Two-mode Dicke model of 5 + 10 qubits with a direct dipole coupling

Qubits with Pauli matrices X, Y, Z form groups of N = 5 and 10, and Σₛ sums over group s. They couple to two untruncated modes through q = a + a†, q′ = b + b† and yₛ = ΣₛXᵢ/√Nₛ. In units of a's quantum,
H = a†a + 2.25b†b + 0.125Σ₁Zᵢ + 2Σ₂Zᵢ + 0.5qy₁ + 0.5qy₂ + 0.6q′y₂ + 0.5y₂².
Enclose the ground energy E over all spin sectors, and ⟨q²⟩.

Bounds are rounded outwards (lower ones down, upper ones up), and product states' energies are rounded up. Gaps come from the printed numbers.

With |A|² = A†A, a†a = |a − a†|²/4 + q²/4 − 1/2, so the commuting coordinates x = (q, q′, y₁, y₂) have the potential xᵀKx/4, with K = [1, 0, 1, 1; 0, 2.25, 0, 1.2; 1, 0, 0, 0; 1, 1.2, 0, 2]. The qubits' splittings are Δ = 0.25, 4. If each group were an oscillator (Holstein–Primakoff), the squared frequencies would be the eigenvalues of diag(1, 2.25, 0.25, 4)(K + diag(0, 0, 0.25, 4)), so z⁴ − 30.125z³ + 135.23140625z² − 89.37453125z − 21.616875 = 0 and z ≈ −0.187, 1.05, 4.44, 24.8. A negative root means that ⟨X⟩ = 0 is unstable at large N, so there is no estimate. A product state with ⟨X⟩ = 0.979, 0.164, and each mode in its best Gaussian state, gives E ≤ −21.111. Ritz's method on 19800 permutation-symmetric states about ⟨X⟩ = 0 gives E ≤ −21.244, a gain of C ≈ 0.133.

From below, subtract |A|²/4 for one operator A on each mode and each qubit, as if the ground state were a Gaussian in x.
For a: A = (a − a†) + 0.929q − 0.038q′ + 1.099y₁ + 0.18y₂. Its commutator leaves (0.929 − 1)/2 = −0.0355.
For b: A = 1.5(b − b†) − 0.058q + 1.459q′ + 0.049y₁ + 0.263y₂. Its commutator leaves (2.1885 − 2.25)/2 = −0.03075.
For a qubit of group 1: A = −icY + 1.113(X − y₁/√5) + (0.089q + 0.002q′ + 0.128y₁ − 0.003y₂)/√5. Its own X has the weight 1.113 + (0.128 − 1.113)/5 = 0.916, so c = 0.25/0.916 ≈ 0.27293 makes the commutator supply 0.125Z. In the sum over the group, Σ(X − y/√N)² = N − y² and its cross terms cancel, so the group costs 5(c² + 1.113²)/4 ≤ 1.642.
For a qubit of group 2: A = −icY + 1.975(X − y₂/√10) + (0.352q + 0.341q′ − 0.087y₁ + 2.407y₂)/√10. Its own X has the weight 1.975 + (2.407 − 1.975)/10 = 2.0182, so c = 4/2.0182 ≈ 1.9820, and the cost is 10(c² + 1.975²)/4 ≤ 19.573.
Let W's rows be the linear forms in x that end each A. What is left of K is
K + diag(0, 0, 1.113², 1.975²) − WᵀW = [0.00177, −0.000286, 0.001103, 0.001037; −0.000286, 0.00359, −0.000318, 0.002342; 0.001103, −0.000318, 0.004614, −0.000914; 0.001037, 0.002342, −0.000914, 0.005398].
That is positive semidefinite, with the nonzero pivots 0.0018, 0.0035, 0.0039, 0.0025, so E ≥ −0.0355 − 0.03075 − 1.642 − 19.573 = −21.28125.

With more digits, and with parts of W left out:
restriction | lower bound | gap/C | time
no x in the modes' A (adiabatic) | −22.782 | 12 | 20 ms
W diagonal | −23.427 | 16 | 20 ms
no q or q′ in the qubits' A | −21.548 | 2.3 | 20 ms
no y in the modes' A | −21.685 | 3.3 | 20 ms
no restriction | −21.274 | 0.23 | 20 ms

Re-optimized squares give H + 0.05q² ≥ −20.938 and H − 0.05q² ≥ −21.815. Subtracting E ≤ −21.244 and dividing shows 6.12 ≤ ⟨q²⟩ ≤ 11.42 in the ground state, where a's vacuum has 1.

With one thing changed, and C taken afresh in each row:
change | product state's ⟨X⟩ | its energy | oscillator estimate | E | gap/C
mode–qubit couplings × 0.25 | 0, 0 | −20.12500 | −20.19395 | [−20.19050, −20.19039] | 0.0017
× 0.5 | 0.294, 0.01 | −20.1256 | unstable | [−20.2653, −20.2630] | 0.017
× 0.75 | 0.917, 0.075 | −20.408 | unstable | [−20.560, −20.530] | 0.25
× 1.5 | 0.998, 0.549 | −24.839 | unstable | [−25.058, −25.001] | 0.35
× 2 | 1, 0.867 | −35.672 | unstable | [−35.882, −35.747] | 1.8
each N × 4 | 0.979, 0.159 | −85.907 | unstable | [−86.064, −86.040] | 0.18
each N × 20 | 0.979, 0.157 | −431.485 | unstable | [−431.642, −431.619] | 0.17